Is there a gap in a qutrit chain with the moves 01 ↔ 22, 02 ↔ 21 and 11 ↔ 12?

Each site of an infinite chain has the states |0⟩, |1⟩, |2⟩, and H = Σhᵢ, where hᵢ acts on 2 consecutive sites as P₁ + P₂ + P₃ + 2P₄, with orthogonal projectors on
P₁: |01⟩ − 2|22⟩
P₂: |02⟩ − 3|21⟩
P₃: |11⟩ − 2|12⟩
P₄: the span of |10⟩, |20⟩
Bound Δ, the infimum of the positive spectrum over all finite defects and domain walls between zero-energy states.

All bounds are rounded outwards (lower ones down, upper ones up). The percentage width comes from the printed bounds, as does the percentage after “at least”, which is rounded down.

Up to period 3, the repeating pattern on which no term acts is 0.

Upper bounds. H maps a finite defect in such patterns only to other shapes and positions of it, and any positive level among these is at least Δ. A search of hundreds of defects for low levels gave this example:
- …000 1 000… reaches more than 1000 shapes. Keeping 3, 10, 40, 200, 1000 of them, always adding the narrowest neighbour (widths up to 3, 4, 5, 7, 8), and minimizing ⟨H²⟩/⟨H⟩, which ignores zero modes, gives Δ ≤ 2.02, 2.01, 2.01, 2.01, 2.01.

On 3 sites, h₁+h₂ splits the strings on which it acts into connected classes:
001 002 021 022 211 212: [[2,0,0,−4,0,0], [0,1,−3,0,0,0], [0,−3,10,0,−3,0], [−4,0,0,9,0,−3], [0,0,−3,0,11,−4], [0,0,0,−3,−4,17]]/10, characteristic polynomial x(x − 1)(2500x⁴ − 10000x³ + 12325x² − 4650x + 41), eigenvalues 0, 0.00903, 0.703, 1, 1.30, …
010 220 (and 2 more with this spectrum): [[11,−2], [−2,14]]/5, eigenvalues 2, 3
011 012 201 202 221 222 (and 1 more with this spectrum): [[4,−4,0,0,−4,0], [−4,10,0,0,0,−4], [0,0,22,0,0,−4], [0,0,0,21,−3,0], [−4,0,0,−3,17,0], [0,−4,−4,0,0,16]]/10, characteristic polynomial 625x⁶ − 5625x⁵ + 19900x⁴ − 34675x³ + 30111x² − 11120x + 816, eigenvalues 0.0955, 0.923, 1.58, 1.69, …
100 (and 1 more with this spectrum): 2

A short certificate, checked exactly, is M = 0.75{h₁,h₂} + 0.21{h₂,h₃} + 0.04{h₃,h₄} + 0.83{h₁,h₃} + 0.17{h₂,h₄} + {h₁,h₄} + ΣᵢΣ_P aᵢ(P) g(P) Pᵢ ≥ 0, where h = Σg(P) P:
projector | g | a₁, a₂, a₃, a₄ | g − Σa
P₁ | 1 | 0.22, 0, 0.02, 0.34 | 0.42
P₂ | 1 | −0.17, 0.49, 0.12, 0.14 | 0.42
P₃ | 1 | 0.22, 0.01, 0.34, 0.01 | 0.42
P₄ | 2 | 0.7, 0.35, 0.5, 0.03 | 0.42
The anticommutators have total weight 1 at each distance up to 3, as in H², and farther terms commute and have products ≥ 0. So the translates of M add up to at most H² − 0.42H, and Δ ≥ 0.42.

Lower bounds. Let εₘ be the least nonzero level of m consecutive terms with open ends. Terms more than 1 apart commute, so their products are ≥ 0, and ‖h‖ ≤ 2. Squaring the block and adding its translates, as Knabe did, then gives Δ ≥ (mεₘ − 2)/(m − 1), which no length below makes positive. More flexibly, a semidefinite program makes Σᵢⱼhᵢhⱼ/(m − |i − j|) − γΣhᵢ/m + Y⊗1 − 1⊗Y ≥ 0 on the block, where Y acts on the excited states of m − 1 terms, within each class of strings that they connect. Over all translates Y cancels and only distant products are missing, so H² ≥ γH and Δ ≥ γ.
m | largest matrix | εₘ ≥ | in the class of | unknowns in Y | γ | seconds
2 | 6 | 0.00903 | 001 | 5 | fails (≈ −0.86) | 0.02
3 | 18 | 0.000155 | 0001 | 68 | 0.385 | 0.05
4 | 54 | 0.000176 | 00001 | 587 | 0.620 | 0.4
5 | 162 | 0.000178 | 000001 | 5042 | 0.808 | 24

What mattered at m = 4. Each version of that inequality is limited by a worst block state (uncertified), whose products at distance 0, 1, … add up to about the best γ, in units of its energy. With Y = 0 it has ≈0, 1, 51, 48% of its energy on successive terms, whereas Y forces equal shares.
version | % of its energy in the leading parts of h | products by distance | γ
Y = 0 | P₂: 53, P₃: 43, P₁: 4 | 1.000, −1.345, 0.039, 0.001 | none
no products beyond distance 1 | P₂: 55, P₃: 40, P₄: 4, P₁: 1 | 1.039, −0.862 | 0.177
full | P₂: 54, P₃: 43, P₄: 2, P₁: 1 | 1.018, −0.810, 0.292, 0.121 | 0.620

So 0.808 ≤ Δ ≤ 2.01, a width of 60% of the upper bound. The level ε₅ ≤ 0.000179, with <1, 4, 29, 53, 14% of its energy on successive terms, lies at least 99% below Δ: the ends put it inside the bulk gap.